A massless particle in a sum of two powers in one dimension: local-energy bounds for a nonlocal operator

In the continuum in one dimension (ħ = c = 1), H = |p| + V(r), where |p| = √(−∇²), r = |x| and V = r + √r. Bound the lowest level E for even parity and odd parity. Gaps are relative to the kinetic energy.

Bounds are rounded outwards (lower ones down, upper ones up). Gaps come from the printed numbers.

Dividing out x turns the odd sector into the radial problem in D = 3 dimensions, and the even one has D = 1. The kernel of |p| is negative off the diagonal, so Barta's inequality survives: E ≥ inf L, with L = V + (|p|ψ)/ψ, for any positive ψ. Take ψ = z^h Q(z), with z = a²/(a² + r²), h = (D + 1)/2 and a polynomial Q. Since z^h is the Poisson kernel, |p| acts on it by a derivative in a, and further derivatives give |p|z^(h+j) = z^h Tⱼ(z)/a, with T₀ = 2hz − 1 and Tⱼ₊₁ = Tⱼ + [Tⱼ/2 − (1 − z)(hTⱼ + zTⱼ′)]/(h + j). For each number of terms, a is chosen anew and linear programs choose Q, which is rounded to integers, and interval arithmetic proves each infimum. The tables show L at a few radii, the Ritz upper bound from the same functions, and the gap between the two bounds.

For even parity, D = 1, and the recursion starts with T₀ = −1 + 2z, T₁ = −1/2 − 2z + 4z², T₂ = −3/8 − 3z/4 − 3z² + 6z³ and T₃ = −5/16 − z/2 − z² − 4z³ + 8z⁴.
- a = 0.8 and Q = 1 give L = V + (−5 + 10z)/4 ≥ 1.25, tightest at r = 0. This ψ has ⟨|p|⟩ = 5/8 and ⟨V⟩ ≈ 1.1418.
- a = 0.8 and Q = 5 + 2z give L = V + (−15 + 15z + 20z²)/(2Q) ≥ 1.42, tightest at r = 0.
- a = 0.5 and Q = 17 − 17z + 8z² give L = V + (−23 + 124z − 184z² + 96z³)/Q ≥ 1.62, tightest at r ≈ 0 and 0.30.
- a = 0.4 and Q = 162 − 329z + 393z² − 190z³ − 40z⁴ + 52z⁵ give L ≥ 1.67, tightest at r ≈ 0, 0.17, 0.39 and 0.90.
- With four terms the search removed under 15% of the error, so no bound is listed.
terms | L(0.06) | L(0.2) | L(0.4) | L(0.8) | L(2) | lower | upper | gap | lower bound's time
1 | 1.541 | 1.750 | 1.782 | 1.694 | 2.509 | 1.25 | 1.7668 | 72% | 5 ms
2 | 1.714 | 1.870 | 1.775 | 1.486 | 2.225 | 1.42 | 1.7490 | 46% | 0.2 s
3 | 1.851 | 1.692 | 1.653 | 1.651 | 2.396 | 1.62 | 1.7492 | 18% | 0.2 s
6 | 1.814 | 1.680 | 1.672 | 1.677 | 2.404 | 1.67 | 1.7392 | 9.6% | 0.4 s
With up to eight terms Ritz reaches 1.7334, which leaves a gap of 8.8% of the kinetic energy, itself about 0.719.

For odd parity, D = 3, and the recursion starts with T₀ = −1 + 4z, T₁ = −1/4 − 2z + 6z², T₂ = −1/8 − z/2 − 3z² + 8z³ and T₃ = −5/64 − z/4 − 3z²/4 − 4z³ + 10z⁴.
- a = 1 and Q = 1 give L = V + (−1 + 4z) ≥ 2.92, tightest at r ≈ 1.3. This ψ has ⟨|p|⟩ = 3/2 and ⟨V⟩ ≈ 1.7327.
- a = 0.8 and Q = 7 − 10z + 5z² give L = V + (−205 + 1820z − 3000z² + 1600z³)/(32Q) ≥ 3.126, tightest at r ≈ 0.50 and 1.3.
- a = 1 and Q = 14 + 17z − 47z² + 28z³ give L = V + (−233 + 616z + 3552z² − 7808z³ + 4480z⁴)/(16Q) ≥ 3.139, tightest at r ≈ 0.59 and 1.4.
- a = 1 and Q = 1 + 771z − 2518z² + 3822z³ − 2898z⁴ + 889z⁵ give L ≥ 3.184, tightest at r ≈ 0.48, 0.90 and 1.7.
- With two terms the search removed under 15% of the error, so no bound is listed.
terms | L(0.15) | L(0.5) | L(1) | L(2) | L(5) | lower | upper | gap | lower bound's time
1 | 3.45 | 3.41 | 3.00 | 3.21 | 6.39 | 2.92 | 3.233 | 23% | 5 ms
3 | 3.590 | 3.131 | 3.162 | 3.377 | 6.489 | 3.126 | 3.2186 | 6.8% | 0.2 s
4 | 3.496 | 3.160 | 3.171 | 3.323 | 6.360 | 3.139 | 3.2059 | 4.9% | 0.3 s
6 | 3.454 | 3.185 | 3.186 | 3.204 | 4.433 | 3.184 | 3.2029 | 1.4% | 0.4 s
With up to eight terms Ritz reaches 3.2029, which leaves a gap of 1.4% of the kinetic energy, itself about 1.37.

The step from even parity to odd parity is between 1.450 and 1.533.